Local-energy lower bounds in the ¹S sector of (e⁻, e⁻, K⁺)

Particles 1 and 2 are electrons of mass 1, and 3 is a kaon of mass 966.1, idealized as nonrelativistic point charges in continuous space. With ħ, e and the electron's mass set to 1,
H = p₁²/2 + p₂²/2 + p₃²/1932.2 − 1/r₁ − 1/r₂ + 1/r₁₂,
where r₁ and r₂ are measured from particle 3 and p₃ = −p₁ − p₂.
The ¹S sector has L = 0, even parity and symmetry in the positions of 1 and 2. Its continuum starts at E∞ = −0.49948299…, the 1s energy of (e⁻, K⁺), whose reduced mass is about 0.9990. Bound the bottom E₁ of its spectrum from below without knowing any higher level, with gaps relative to |E∞|.

Bounds and the final range are rounded outwards (lower ends down, upper ends up). Gaps come from the printed numbers.

Barta's inequality. Take φ = exp(−S), which needn't be normalizable. Writing ψ = φf gives ⟨H⟩ = ∫ |φ|² Σᵢ|∇ᵢf|²/(2mᵢ) + ⟨Hφ/φ⟩, so E₁ is at least the infimum of the local energy Hφ/φ = V + Σᵢ(ΔᵢS − |∇ᵢS|²)/(2mᵢ). The poles of the potential V cancel if S's slope in each distance is exactly that pair's reduced mass times its attraction, here (9661/9671) × 1 and −0.5 × 1. That gives S₀ ≈ 0.998966r₁ + 0.998966r₂ − 0.5r₁₂ and, with θᵢ the angle at particle i,
Hφ/φ ≈ −1.249 + 0.499 cos θ₁ + 0.499 cos θ₂ − 0.001 cos θ₃.
This is least on a straight line, since a stationary triangle would need all three cosines' coefficients to share a strict sign. With particle 1, 2 or 3 in the middle it is −1.250, −1.250 or −0.250, so E₁ ≥ −1.25. Dropping the repulsion and p₃² gives −1, which is better. From above, 154 Hylleraas terms give E₁ ≤ −0.52717.

Cubic corrections. Take S = S₀ + P/(ℓ² + r₁² + r₂²) with ℓ = 3, where the cubic P leaves those slopes unchanged wherever two particles meet. Hφ/φ is concave in P, so the best P solves a convex problem. Its terms were dropped one at a time, always the one least missed on a sample of triangles. The table admits them in the reverse order, and gives the best bound so far:
term added | E₁ ≥ | gap/|E∞|
(r₁ + r₂)(r₁r₂ − r₁₂²) | −1.25 | 1.4
r₁₂² | −1.016 | 0.98
(r₁³ + r₂³) | −0.828 | 0.60
r₁₂³ | −0.816 | 0.58
[r₁r₂(r₁ + r₂ − r₁₂) + r₁₂(r₁² + r₂²)/2] | −0.736 | 0.42
(r₁² + r₂²) | −0.707 | 0.36
With all the terms, ℓ = 0.4 gives −0.813, ℓ = 1 gives −0.764 and ℓ = 8 gives −0.81.

Certificates. Clearing denominators turns Hφ/φ − E into a polynomial of degree 11, and its Bernstein coefficients are checked to be nonnegative on boxes of size and shape that cover all triangles, however large. With P's coefficients rounded, which can cost a little,
P = 0.48r₁₂² − 0.25(r₁ + r₂)(r₁r₂ − r₁₂²) proves E₁ ≥ −1.017;
P = 0.88r₁₂² − 0.36(r₁³ + r₂³) − 0.12(r₁ + r₂)(r₁r₂ − r₁₂²) proves E₁ ≥ −0.829;
P = 0.79(r₁² + r₂²) + 0.5r₁₂² − 0.71(r₁³ + r₂³) − 0.28r₁₂³ − 0.46(r₁ + r₂)(r₁r₂ − r₁₂²) + 0.51[r₁r₂(r₁ + r₂ − r₁₂) + r₁₂(r₁² + r₂²)/2] proves E₁ ≥ −0.716. On a few triangles, the local energy of S₀ compares as follows with that for the last P, whose three parts use the unrounded slopes:
r₁, r₂, r₁₂ | Hφ/φ for S₀ | S's three slopes | V | terms linear in S | quadratic term | Hφ/φ
1, 2, 1 | −1.25 | 0.988, 0.709, −0.273 | −0.50 | 0.78 | −0.89 | −0.61
1, 5, 4 | −1.25 | 1.04, 0.300, −0.0223 | −0.95 | 1.06 | −0.60 | −0.49
1, 5, 6 | −0.25 | 1.13, 0.428, −0.130 | −1.03 | 1.17 | −0.55 | −0.41
2, 3, 4 | −0.47 | 0.922, 0.623, −0.0811 | −0.583 | 0.438 | −0.531 | −0.676
2, 10, 10 | −0.71 | 1.10, 0.255, −0.0335 | −0.50 | 0.55 | −0.63 | −0.58
3, 4, 5 | −0.55 | 0.800, 0.515, −0.0160 | −0.38 | 0.22 | −0.44 | −0.60

What holds the cubic bound down at ℓ = 3. The dual optimum (uncertified) is a distribution over the triangles where Hφ/φ is least, here with r₁ ≤ r₂. Each row merges nearby triangles and shows the heaviest:
weight | r₁, r₂, r₁₂
56% | 2.23, 2.23, 3.91
14% | 0.858, 0.858, ≈ 0 (flat)
10% | infinitely large, as ≈ 0 : 1.00 : 1.00 (flat)
10% | infinitely large, as 1.00 : 1.00 : ≈ 0 (flat)
10% | ≈ 0, 1.90, 1.90 (flat)
< 1% | all others

Higher degrees. Take S = S₀ + P/(ℓ² + r₁² + r₂²)ⁿ, with P of degree 2n + 1 and ℓ from a coarse scan:
n | coefficients | ℓ | E₁ ≥ | gap/|E∞| | seconds
1 | 6 | 3 | −0.707 | 0.36 | 0.7
2 | 23 | 3 | −0.5635 | 0.073 | 2
3 | 55 | 2 | −0.5373 | 0.020 | 10
4 | 106 | 2 | −0.52948 | 0.0046 | 70
So −0.52948 ≤ E₁ ≤ −0.52717. The binding energy lies between 0.02768 and 0.03000.